A moment bootstrap for the ionic t–V model on the simple cubic lattice at n = 2/3

Spinless fermions move on an infinite three-dimensional lattice with sites A and B in each cell. Each cell's bonds, with the far end's cell offset in brackets, are A–B, B–A(1,0,0), B–A(0,1,0), B–A(0,0,1), B–A(0,1,1), A–B(1,−1,−1). Each site has six bonds.

  H = Σ_bonds [−t T_ij + V n_i n_j] + Σ_sites ε n_i,

with T_ij = c†_i c_j + h.c. and n_i = c†_i c_i. Here t = 1 and V = 0.5; ε = 2 on A; ε = −2 on B. There are n = 2/3 fermions per site, or 4/3 per cell, and e is the ground-state energy per site. Which families of operators raise the lower bound on e most?

Bounds on e are rounded outwards (lower ones down, upper ones up). Gaps and percentages come from the rounded bounds.

For any operators O_a, the matrix ⟨O_a† O_b⟩ is positive semidefinite. The expectation values (moments) of a ground state averaged over the symmetries of H obey this. So the least energy of all symmetric moments that do, and that have the given density, is a lower bound, which a sum of squares certifies. Sites are named by position, so B100 is site B of cell (1,0,0). The equations of motion
  [c(A111), H] = −[c(B011) + c(B100) + c(B101) + c(B110) + c(B111) + c(B200)] + 2 c(A111) + 0.5 [n(B011) + n(B100) + n(B101) + n(B110) + n(B111) + n(B200)] c(A111),
  [c(B100), H] = −[c(A011) + c(A100) + c(A101) + c(A110) + c(A111) + c(A200)] − 2 c(B100) + 0.5 [n(A011) + n(A100) + n(A101) + n(A110) + n(A111) + n(A200)] c(B100)
suggest which O to try.

Positive density matrices on single bonds, kept throughout, give e ≥ −1.60819. At that optimum the amplitudes g = ⟨c†_i c_j⟩ around site A have Σg² = 6 × 0.3162² ≈ 0.600, above Pauli's limit ⟨n⟩(1 − ⟨n⟩) = 0.561 × 0.439 ≈ 0.246. Operators are taken from windows: those of radius 0 to 2, counted in bonds, around the sites A011 B011 A012 B100 B101 A111 hold 6, 26 and 68 sites. Taking as O every c_i and c†_i in the largest window gives −0.66734. With windows of radius 0, 1 and 2 this bound is −0.96904, −0.69083 and −0.66734.

Upper bounds come from trial states. Uncorrelated sites, filled at random so as to minimize just the on-site terms, have energy −1/6. A Hartree–Fock state with about equal densities on equivalent sites gives e ≤ −0.57246. Separate rods holding 13/18 of the bonds, in matrix-product states of bond dimension 50, give e ≤ −0.46904. A gap is the distance from a lower bound to −0.57246, relative to the energy −1/6 + 0.57246 ≈ 0.40579 gained over the uncorrelated sites.

Each round now tries every remaining family and keeps the best. One-site operators fill the window of radius 2, and the others that of radius 1, which has 44 bonds. Here a pair i, j is a bond; a triple i, j, k is any three connected sites; l is two bonds from i; ñ_i = n_i − ½. Adjoints are included. The 7-site ρ is the density matrix of the sites A011 B011 A012 B100 A101 B101 A111. A ground state also has ⟨[H, O]⟩ = 0, which is tried for number-conserving O of low degree whose equation needs no new moments. Trials above a size limit were skipped. Each entry is the rise of the rounded lower bound, in percent of the distance 0.09488 from −0.66734 to the upper bound, and 0 stands for anything under 0.05.
family | new moments at first | round 1 | round 2 | round 3
{n_i, c†_i c_j} | 159 | 0 | 3.0 | 0.7
c_i c_j | 38 | 0 | 0 | 0
ñ_i c_j | 231 | 61.8 | kept | kept
c_i c_j c_k | 404 | 0 | 0.1 | 0
c†_i c_l | 265 | 0 | 0 | 0
c_i c_l | 136 | 0 | 0 | 0
ñ_i c_l | 701 | 0 | not tried | not tried
7-site ρ | 247 | 18.0 | 4.3 | kept
⟨[H, O]⟩ = 0 | 0 | no equations | 0.1 | 0.1
Once ñ_i c_j is in, the gain from {n_i, c†_i c_j} grows from 0% to 3.0%. Most of what 7-site ρ offered in round 1 is also supplied by ñ_i c_j. Most of what {n_i, c†_i c_j} offered in round 2 is also supplied by 7-site ρ.

In the ladder each row adds to those above it. The last columns are some uncertified means at one optimum. Sums and limits use their unrounded values.
added | moments | largest matrix | seconds for this solve alone | lower bound | gap | n_i on A | n_i on B | T_ij | n_i n_j | Σg² | Pauli's limit
bonds only | 4 | 2 | <0.1 | −1.60819 | 255% | 0.561 | 0.772 | 0.632 | 0.333 | 0.600 | 0.246
c_i | 40 | 68 | 0.1 | −0.66734 | 23% | 0.470 | 0.864 | 0.258 | 0.333 | 0.100 | 0.249
ñ_i c_j | 271 | 156 | 2 | −0.60869 | 8.9% | 0.448 | 0.885 | 0.238 | 0.362 | 0.085 | 0.247
7-site ρ | 496 | 156 | 3 | −0.60457 | 7.9% | 0.447 | 0.887 | 0.238 | 0.366 | 0.085 | 0.247
{n_i, c†_i c_j} | 635 | 157 | 2 | −0.60387 | 7.7% | 0.446 | 0.887 | 0.238 | 0.366 | 0.085 | 0.247

From the bound −0.60387 after round 3, leaving out c_i costs 0.16506; ñ_i c_j costs 0.04462; 7-site ρ costs 0.00199; {n_i, c†_i c_j} costs 0.00070.

The gap 0.03141 of the best bound splits among the terms of H by the difference of their uncertified means:
term | coefficient per site | mean in the bound | in the best trial state | part of the gap
n_i on A | 1 | 0.4461 | 0.4321 | −0.0140
n_i on B | −1 | 0.8872 | 0.9012 | −0.0140
T_ij | −3 | 0.2375 | 0.2230 | 0.0435
n_i n_j | 1.5 | 0.3665 | 0.3770 | 0.0158
These approximate parts add up to 0.0313.

Result: −0.60387 ≤ e ≤ −0.57246, a gap of 7.7%.